Replacing the long-range repulsion in a C₁₂H₁₂ non-Kekulé diradical with one hexagon by a short-range lower bound

The molecule is C₁₂H₁₂, with the SMILES [CH2]C(=C)C=C1C=CC=C([CH2])C1=C. Its 12 carbons, numbered in that order, have one π orbital each, and the 12 bonds are 1–2–3, 4–5–…–10, 11–12, 2–4, 5–11 and 9–11. The Hamiltonian is H = −t Σ hᵢⱼ + U Σ nᵢ↑nᵢ↓ + Σ Vᵢⱼ(nᵢ − 1)(nⱼ − 1), where hᵢⱼ = Σσ (c†ᵢσ cⱼσ + h.c.) hops along a bond. Here t = 2.4 eV and U = 8 eV. The geometry is idealized as flat, with bonds of 1.4 Å, regular rings, radial bonds from the rings and 120° angles in the chains; 1–2–4–5 and 2–4–5–11 are trans. The last sum has each pair of atoms once. At r Å apart, Vᵢⱼ is the screened form U/(2√(1 + 0.6117r²)) rounded to 0.01 eV, which at the shortest distances gives 2.70 eV at 1.40 Å, 1.87 eV at 2.42 Å and 1.66 eV at 2.80 Å.

E₀ is the lowest energy of this finite Pariser–Parr–Pople model with 12 π electrons. How much of the repulsion can a short-range model keep, while staying below it as an operator?

Bounds are rounded outwards (lower ones down, upper ones up), and the uniform repulsion W is rounded down. Errors come from the printed numbers.

Up to one-body terms the repulsion is ½Σᵢⱼ Vᵢⱼnᵢnⱼ, with Vᵢᵢ = U. Some of its rows are:
atom 1: 8.00, 2.70, 1.87, 1.87, 1.31, 1.16, 0.89, 0.78, 0.82, 0.69, 1.02, 0.98
atom 2: 2.70, 8.00, 2.70, 2.70, 1.87, 1.66, 1.16, 0.98, 1.02, 0.82, 1.31, 1.16
atom 3: 1.87, 2.70, 8.00, 1.87, 1.66, 1.87, 1.31, 1.02, 0.98, 0.78, 1.16, 0.98
atom 4: 1.87, 2.70, 1.87, 8.00, 2.70, 1.87, 1.31, 1.16, 1.31, 1.02, 1.87, 1.66
atom 5: 1.31, 1.87, 1.66, 2.70, 8.00, 2.70, 1.87, 1.66, 1.87, 1.31, 2.70, 1.87
atom 6: 1.16, 1.66, 1.87, 1.87, 2.70, 8.00, 2.70, 1.87, 1.66, 1.16, 1.87, 1.31

Put xᵢ = nᵢ − 1, so that Σxᵢ = 0; all eigenvalues below are on such neutral vectors. If V − W is positive semidefinite on them, dropping ½x·(V − W)x can only lower the energy. This is Onsager's argument, and it leaves the repulsion W and a one-body potential. The simpler model's ground state, tried in the full H, also gives an upper bound. A uniform on-site W can be as large as V's least eigenvalue, 4.582 eV, whose charge pattern is (0.03, −0.14, 0.02, 0.24, −0.48, 0.30, −0.24, 0.26, −0.41, 0.12, 0.50, −0.19). With W = 4.58 eV, the dropped term's mean in H's numerical ground state is spread over V's eigenvectors as follows.

eigenvalue v | ⟨x²⟩ along it | ½(v − 4.58)⟨x²⟩
4.582 | 0.5778 | 0.001
4.760 | 0.5069 | 0.046
4.897 | 0.4903 | 0.078
4.952 | 0.4763 | 0.089
5.566 | 0.3753 | 0.185
5.708 | 0.2984 | 0.168
6.108 | 0.2233 | 0.171
6.169 | 0.2117 | 0.168
7.664 | 0.1367 | 0.211
8.322 | 0.1240 | 0.232
11.188 | 0.0490 | 0.162

A small semidefinite program then chooses, for each of three ranges, a W that is positive semidefinite on neutral vectors and makes that mean nearly least, and V − W ⪰ 0 is checked exactly after rounding. The longest-ranged W is not shown. The table has each entry where some W isn't 0.

atom or pair | V | W on-site | W up to one bond
1 | 8.00 | 6.12 | 5.86
2 | 8.00 | 4.15 | 5.67
3 | 8.00 | 5.80 | 5.68
4 | 8.00 | 5.16 | 5.51
5 | 8.00 | 4.22 | 5.18
6 | 8.00 | 4.70 | 5.42
7 | 8.00 | 4.49 | 6.02
8 | 8.00 | 5.18 | 5.58
9 | 8.00 | 3.92 | 5.43
10 | 8.00 | 5.97 | 5.81
11 | 8.00 | 4.53 | 5.60
12 | 8.00 | 5.13 | 6.01
1–2 | 2.70 | 0 | 0.65
2–3 | 2.70 | 0 | 0.59
2–4 | 2.70 | 0 | 0.50
4–5 | 2.70 | 0 | 0.36
5–6 | 2.70 | 0 | 0.37
5–11 | 2.70 | 0 | 0.45
6–7 | 2.70 | 0 | 0.67
7–8 | 2.70 | 0 | 0.73
8–9 | 2.70 | 0 | 0.46
9–10 | 2.70 | 0 | 0.46
9–11 | 2.70 | 0 | 0.52
11–12 | 2.70 | 0 | 0.62

Each interacting model's energy is certified by Barta's inequality in Lieb's cone of spin-reflection-positive states, in about 8.0 s. The best determinant found, with Sᶻ = 1, gives −20.023 eV, which is 1.663 eV above the last row's upper bound. Errors are measured from that bound, as shares of this correlation energy.

W | largest eigenvalue of V − W | dropped term's mean in H's state | Σ⟨nᵢ↑nᵢ↓⟩ in the simpler model | E₀ ≥ | E₀ ≤ | lower bound's error
none (Hartree) | 11.19 | 9.455 | degenerate | −34.078 | – | 745%
uniform on-site | 6.61 | 1.511 | 1.91 | −23.320 | −21.547 | 98%
on-site | 6.23 | 1.134 | 1.85 | −22.904 | −21.594 | 73%
up to one bond | 4.58 | 0.511 | 1.79 | −22.219 | −21.664 | 32%
up to two bonds | 2.45 | 0.310 | 1.77 | −22.007 | −21.677 | 19%
all of V | 0.00 | 0.000 | 1.73 | −21.688 | −21.686 | –

Cutting V off in the fluctuations x, while keeping the one-body potential, isn't safe. Taking U alone or U and the bonds' Vᵢⱼ as W leaves least eigenvalues of −3.42 and −4.23 eV in V − W, and gives energies of about −17.790 and −21.446 eV, both above E₀.